Where Temple's bound loses for ¹A′, ³A′ and ³A″ in LiHeH⁴⁺ (equilateral triangle, R = 1.25 bohr)

Two electrons move in the continuum around fixed nuclei: Li, He and H form an equilateral triangle of side R, where R = 1.25. In atomic units Ĥ = h₁ + h₂ + 1/r₁₂, with h = −∇²/2 − 3/r_Li − 2/r_He − 1/r_H. Energies omit the nuclear repulsion, 2/1.25 + 3/1.25 + 6/1.25 = 8.8. The point group is Cs, with Li at (0.55, 0, 0), He at (−0.63, 0.41, 0) and H at (−0.39, −0.82, 0). In each of the sectors ¹A′ (totally symmetric), ³A′ and ³A″ (transforming like z), the levels are E₀ ≤ E₁ ≤ …, with each multiplet counted once. How is a trial function's residual spread over kinetic energy, and what does weighting it gain?

Bounds are rounded outwards (lower ones and ρ down, upper ones up), and gaps and percentages come from the printed numbers. Gaps, w and w·m are rounded up, and shares of ‖r‖² down.

Certified lower bounds on the levels of h include −7.020 (1a′), −4.852 (2a′), −3.557 (3a′), −3.107 (1a″), −2.594 (4a′), −1.949 (2a″) and −1.813 (3a″). Their sums bound the levels of Ĥ, as the repulsion is positive. Bazley's projection, 1/r₁₂ ≥ (Q r₁₂ Q)⁻¹ with Q spanned by the pairs of 38 orbitals, restores part of it:

sector | some low configurations without repulsion | Bazley's E₀ ≥ | Bazley's E₁ ≥
¹A′ | (1a′)² −14.040, 1a′ 2a′ −11.872, 1a′ 3a′ −10.577 | −12.557 | −10.780
³A′ | 1a′ 2a′ −11.872, 1a′ 3a′ −10.577, 1a′ 4a′ −9.614 | −11.085 | −9.816
³A″ | 1a′ 1a″ −10.127, 1a′ 2a″ −8.969, 1a′ 3a″ −8.833 | −9.372 | −8.417

For a normalized ψ of K symmetrized correlated Gaussians, λ = ⟨Ĥ⟩ is an upper bound and r = (Ĥ − λ)ψ is the residual. If λ < ρ ≤ E₁, then (Ĥ − E₀)(Ĥ − ρ) ≥ 0, which gives Temple's E₀ ≥ λ − ‖r‖²/(ρ − λ). Even with half its kinetic energy, h is certified to stay above −12.2. So with T the electrons' kinetic energy and any s > 0, Ĥ + c ≥ (T + s)/2 for c = 24.4 + s/2. Dividing the product by Ĥ + c discounts the residual's short wavelengths, and gives the weighted bound E₀ ≥ λ − μ(ρ + c)/(ρ − λ) for a certified μ ≥ 2⟨r|(T + s)⁻¹|r⟩. Both norms are rounded up far enough to cover the rounding of λ.

Both norms come from m(t) = ⟨r|exp(−tT)|r⟩, in which kinetic energies above about 1/t are damped: ‖r‖² = m(0), and μ must be at least 2∫exp(−st)m(t)dt over t > 0. That integrand is convex, so trapezoids overestimate it, and any μ ≥ Σ w·m will do. The weight w is exp(−st) times the lengths of the intervals beside t, with 2/s for the unbounded one. Each sector's first table has m for several bases, and that sum for the largest, all rounded up. Its second compares some smaller bases' gaps with their error, estimated by the height δ of their λ above the best one.

¹A′ has ρ = −10.78, s = 5 and c = 26.9:

t | m, K = 16 | m, K = 64 | m, K = 256 | w | w·m
0 | 8.99 | 2.17 | 0.342 | 1.00×10⁻⁶ | 3.42×10⁻⁷
1×10⁻⁶ | not computed | not computed | 0.0238 | 5.00×10⁻⁶ | 1.19×10⁻⁷
5×10⁻⁶ | not computed | not computed | 0.00910 | 1.90×10⁻⁵ | 1.73×10⁻⁷
2×10⁻⁵ | not computed | 0.326 | 0.00390 | 9.50×10⁻⁵ | 3.71×10⁻⁷
0.0001 | 2.91 | 0.125 | 0.00148 | 0.000480 | 7.11×10⁻⁷
0.0005 | 1.26 | 0.0385 | 0.000530 | 0.00190 | 1.01×10⁻⁶
0.002 | 0.538 | 0.0131 | 0.000200 | 0.00941 | 1.89×10⁻⁶
0.01 | 0.154 | 0.00361 | 5.49×10⁻⁵ | 0.0457 | 2.51×10⁻⁶
0.05 | 0.0318 | 0.000702 | 9.62×10⁻⁶ | 0.148 | 1.43×10⁻⁶
0.2 | 0.00462 | 8.62×10⁻⁵ | 1.29×10⁻⁶ | 0.203 | 2.62×10⁻⁷

The sum is at most 8.82×10⁻⁶. With μ = 8.82×10⁻⁶ and λ = −12.4485903 the gap is 8.82×10⁻⁶·16.12/1.6685903 ≤ 0.0000853, against Temple's 0.342/1.6685903 ≤ 0.205. So E₀ ∈ [−12.4486756, −12.4485903].

K | λ | δ | ‖r‖² | μ | Temple gap/δ | weighted gap/δ
4 | −12.303 | 0.146 | 25.2 | 0.236 | 113 | 17
8 | −12.402 | 0.0466 | 17.0 | 0.0894 | 225 | 19
16 | −12.437 | 0.0116 | 8.99 | 0.0224 | 468 | 19
32 | −12.4467 | 0.00189 | 5.32 | 0.00463 | 1689 | 24
64 | −12.44834 | 0.000250 | 2.17 | 0.000617 | 5203 | 24

³A′ has ρ = −9.816, s = 5 and c = 26.9:

t | m, K = 16 | m, K = 64 | m, K = 256 | w | w·m
0 | 8.65 | 2.30 | 0.393 | 1.00×10⁻⁶ | 3.93×10⁻⁷
1×10⁻⁶ | not computed | not computed | 0.0394 | 5.00×10⁻⁶ | 1.97×10⁻⁷
5×10⁻⁶ | not computed | not computed | 0.0122 | 1.90×10⁻⁵ | 2.32×10⁻⁷
2×10⁻⁵ | not computed | 0.339 | 0.00491 | 9.50×10⁻⁵ | 4.67×10⁻⁷
0.0001 | 3.01 | 0.116 | 0.00169 | 0.000480 | 8.12×10⁻⁷
0.0005 | 1.14 | 0.0425 | 0.000643 | 0.00190 | 1.23×10⁻⁶
0.002 | 0.509 | 0.0160 | 0.000272 | 0.00941 | 2.56×10⁻⁶
0.01 | 0.172 | 0.00435 | 7.94×10⁻⁵ | 0.0457 | 3.63×10⁻⁶
0.05 | 0.0410 | 0.000796 | 1.27×10⁻⁵ | 0.148 | 1.88×10⁻⁶
0.2 | 0.00539 | 0.000104 | 1.47×10⁻⁶ | 0.203 | 2.99×10⁻⁷

The sum is at most 1.17×10⁻⁵. With μ = 1.17×10⁻⁵ and λ = −11.068736 the gap is 1.17×10⁻⁵·17.084/1.252736 ≤ 0.000160, against Temple's 0.393/1.252736 ≤ 0.314. So E₀ ∈ [−11.068896, −11.068736].

K | λ | δ | ‖r‖² | μ | Temple gap/δ | weighted gap/δ
2 | −10.640 | 0.429 | 30.6 | 0.633 | 87 | 31
4 | −10.939 | 0.130 | 22.5 | 0.204 | 154 | 24
8 | −11.020 | 0.0487 | 14.8 | 0.0762 | 252 | 22
16 | −11.055 | 0.0137 | 8.65 | 0.0243 | 510 | 24
32 | −11.0665 | 0.00224 | 5.61 | 0.00496 | 2003 | 30

³A″ has ρ = −8.417, s = 5 and c = 26.9:

t | m, K = 16 | m, K = 64 | m, K = 256 | w | w·m
0 | 6.40 | 1.40 | 0.448 | 5.00×10⁻⁶ | 2.24×10⁻⁶
5×10⁻⁶ | not computed | not computed | 0.0180 | 2.00×10⁻⁵ | 3.60×10⁻⁷
2×10⁻⁵ | not computed | 0.228 | 0.00808 | 9.50×10⁻⁵ | 7.68×10⁻⁷
0.0001 | 2.19 | 0.108 | 0.00344 | 0.000480 | 1.66×10⁻⁶
0.0005 | 0.675 | 0.0382 | 0.00140 | 0.00190 | 2.66×10⁻⁶
0.002 | 0.278 | 0.0139 | 0.000625 | 0.00941 | 5.89×10⁻⁶
0.01 | 0.0941 | 0.00409 | 0.000230 | 0.0457 | 1.06×10⁻⁵
0.05 | 0.0215 | 0.000906 | 5.12×10⁻⁵ | 0.148 | 7.58×10⁻⁶
0.2 | 0.00318 | 0.000129 | 6.86×10⁻⁶ | 0.203 | 1.40×10⁻⁶

The sum is at most 3.32×10⁻⁵. With μ = 3.32×10⁻⁵ and λ = −9.355312 the gap is 3.32×10⁻⁵·18.483/0.938312 ≤ 0.000654, against Temple's 0.448/0.938312 ≤ 0.478. So E₀ ∈ [−9.355966, −9.355312].

K | λ | δ | ‖r‖² | μ | Temple gap/δ | weighted gap/δ
1 | −8.595 | 0.760 | 20.2 | 0.994 | 149 | 136
2 | −9.123 | 0.232 | 21.5 | 0.350 | 131 | 39
4 | −9.265 | 0.0903 | 15.3 | 0.125 | 200 | 30
8 | −9.324 | 0.0313 | 9.03 | 0.0432 | 318 | 28
32 | −9.3539 | 0.00141 | 3.15 | 0.00292 | 2385 | 41

At most 2.72 m(t) of ‖r‖² can lie at kinetic energies T < 1/t, so the rest lies higher. That share is shown for the largest basis, using a lower bound on its ‖r‖². The table also gives the factors by which the error and the two norms fall as K grows, and the enclosure's width relative to the ionization energy (the ion's ground energy, from a separate trial function, less this level's upper bound: −7.015 + 12.448 = 5.433 for ¹A′, −7.015 + 11.068 = 4.053 for ³A′, −7.015 + 9.355 = 2.340 for ³A″).

sector | share of ‖r‖² | K | δ falls by | μ by | ‖r‖² by | width | seconds for the largest basis
¹A′ | 1 − 2.72·0.0238/0.341 ≥ 81% at T > 1000000 | 16 → 64 | 46 | 36 | 4.1 | 0.0016% | 43
³A′ | 1 − 2.72·0.0394/0.392 ≥ 72% at T > 1000000 | 8 → 32 | 22 | 15 | 2.6 | 0.0039% | 42
³A″ | 1 − 2.72·0.0180/0.446 ≥ 89% at T > 200000 | 4 → 32 | 64 | 43 | 4.9 | 0.028% | 65